Blume–Capel model on the triangular lattice, with J₁, h and D

The infinite triangular lattice consists of the integer points (x, y), with metric R² = x² + xy + y². Each site has a spin S = 0 or ±1, and H = Σ J SᵢSⱼ + Σ D Sᵢ² − Σ h Sᵢ, counting each pair once, with couplings labelled by symmetry class.

class | R² | example | pairs per site
1 | 1 | (0,0) to (1,0) | 3

Bound the ground-state energy per site, E₀, for (J₁, h, D) = (3, 15, 4), (1, 2, 1), (3, 1, 3) and (−3, 1, 4).

With spatial averages M = ⟨S⟩, Q = ⟨S²⟩ and C = ⟨SᵢSⱼ⟩, the energy per site is E = 3J₁C₁ − hM + DQ. An inequality that holds in every state of a small cluster can be averaged over all the cluster's symmetry images. That makes it a linear constraint on these moments in any configuration, periodic or not. Below, a, b, c, … are the values on a cluster's sites, in order, and brackets give the classes of their pairs. Each step adds a constraint that the last optimum violates, and minimizes E again. The steps were picked from a wider search, with the final certificate known.

For (3, 15, 4), E = −15M + 4Q + 9C₁. Term by term, E ≥ −24 at the moments (M, Q, C₁) = (1, 0, −1).
On the site a (0,0), the integer N = a has ⟨N⟩ = M and ⟨N²⟩ = Q, so N(N−1) ≥ 0 gives L₁ = −M + Q ≥ 0. It was −1 at the last optimum; now linear programming gives E ≥ −20 at (1, 1, −1).
On (0,0), (1,0) [in class 1], (a+b−1)(a+b−2) ≥ 0 gives L₂ = 1 − 3M + Q + C₁ ≥ 0. It was −2; now E ≥ −10 at (1/3, 1, −1).
On the sites of L₂, (a+b)(a+b−1) ≥ 0 gives L₃ = −M + Q + C₁ ≥ 0. It was −1/3; now E ≥ −8 at (1/2, 1, −1/2).
On the sites of L₂, −a − b + ab ≥ −1 in all 3² states, so L₄ = 1 − 2M + C₁ ≥ 0. It was −1/2; now E ≥ −11/2 at (1/2, 1/2, 0).
On the equilateral triangle a (0,0), b (1,0), c (0,1) [all pairs in class 1], (a+b+c−1)(a+b+c−2) ≥ 0 gives L₅ = 2 − 9M + 3Q + 6C₁ ≥ 0. It was −1; now E ≥ −13/3 at (2/3, 2/3, 1/3).
The certificate is E + 13/3 = (1/2)L₁ + 2L₄ + (7/6)L₅, in which no term is negative. From above, a search of periodic cells suggests S = 0 where x − y ≡ 0 mod 3; otherwise S = +1 (3-site √3×√3 cell). Per cell SᵢSⱼ sums to 3 over 9 pairs, which matches the optimum, so E₀ = −13/3.
Relative to the ordering energy (a uniformly random configuration’s energy minus this one’s), 8/3 + 13/3 = 7, the gap went 281%, 224%, 81%, 52%, 17%, 0, and dropping one constraint reopens it to 4.8% (L₄) or 17% (L₅). Dropping just L₁ costs nothing. For general couplings the multipliers are (h + D − 6J₁)/2 on L₁, h − 3J₁ − D on L₄ and (6J₁ − h + D)/6 on L₅. Varying h alone, the proof holds for 14 ≤ h ≤ 22. Below 14 the structure is beaten by S = −1 where x − y ≡ 0 mod 3; otherwise S = +1 (3-site √3×√3 cell), with moments (1/3, 1, −1/3). Above 22 it is beaten by S = +1 everywhere, with moments (1, 1, 1).

For (1, 2, 1), E = −2M + Q + 3C₁. With L₁ to L₅, E ≥ −11/6 at (−1/6, 5/6, −1).
On the sites of L₅, (a+b+c)(a+b+c−1) ≥ 0 gives L₆ = −M + Q + 2C₁ ≥ 0. It was −1; now E ≥ −2/3 at (1/3, 1, −1/3).
The certificate is E + 2/3 = (1/3)L₄ + (4/3)L₆ + (1/3)(1 − Q). Take S = −1 where x − y ≡ 0 mod 3; otherwise S = +1 (3-site √3×√3 cell). Per cell SᵢSⱼ sums to −3 over 9 pairs, which matches the optimum, so E₀ = −2/3.
Relative to the ordering energy, 2/3 + 2/3 = 4/3, the gap went 88%, 0, and dropping one constraint reopens it to 88% (L₆). Dropping just L₄ costs nothing. For general couplings the multipliers are (2h − 3J₁)/3 on L₄, (6J₁ − h)/3 on L₆ and (6J₁ − h − 3D)/3 on (1 − Q). Varying h alone, the proof holds for 3/2 ≤ h ≤ 3.

For (3, 1, 3), E = −M + 3Q + 9C₁. With L₁ to L₆, E ≥ −5 at (−1, 1, −1).
On the sites of L₂, (a+b)(a+b+1) ≥ 0 gives L₇ = M + Q + C₁ ≥ 0. It was −1; now E ≥ −8/3 at (−1/3, 1, −2/3).
On the sites of L₅, (a+b+c)(a+b+c+1) ≥ 0 gives L₈ = M + Q + 2C₁ ≥ 0. It was −2/3; now E ≥ −3/2 at (0, 1, −1/2).
On the sites of L₅, ab + ac + bc ≥ −1 in all 3³ states, so L₉ = 1 + 3C₁ ≥ 0. It was −1/2; now E ≥ −1 at (0, 2/3, −1/3).
The certificate is E + 1 = 2L₆ + L₈ + L₉. Take S = −1 where x − y ≡ 0 mod 3; S = +1 for 2; otherwise S = 0 (3-site √3×√3 cell). Per cell SᵢSⱼ sums to −3 over 9 pairs, which matches the optimum, so E₀ = −1.
Relative to the ordering energy, 2 + 1 = 3, the gap went 133%, 56%, 17%, 0, and dropping one constraint reopens it to 22% (L₆), 11% (L₈) or 17% (L₉). The simpler choice of S = +1 everywhere has moments (1, 1, 1), so the certificate's nonzero terms are L₆ = 2, L₈ = 4 and L₉ = 4, and it lies 2·2 + 4 + 4 = 12 above the lower bound.

For (−3, 1, 4), E = −M + 4Q − 9C₁. With L₁ to L₉, E ≥ −9 at (0, 0, 1).
On the sites of L₂, (a−b)(a−b−1) ≥ 0 gives L₁₀ = Q − C₁ ≥ 0. It was −1; now E ≥ −6 at (1, 1, 1).
The certificate is E + 6 = L₁ + 3L₁₀ + 6(1 − C₁). Take S = +1 everywhere. Per cell SᵢSⱼ sums to 3 over 3 pairs, which matches the optimum, so E₀ = −6.
Relative to the ordering energy, 8/3 + 6 = 26/3, the gap went 35%, 0, and dropping one constraint reopens it to 35% (L₁₀). Dropping just L₁ costs nothing. As Q = 1 + L₁₀ − (1 − C₁), and Q ≤ 1 always, any configuration within ε of E₀ has 1 − (1/6)ε ≤ Q ≤ 1.

The searches whose results were kept took 0.5 s.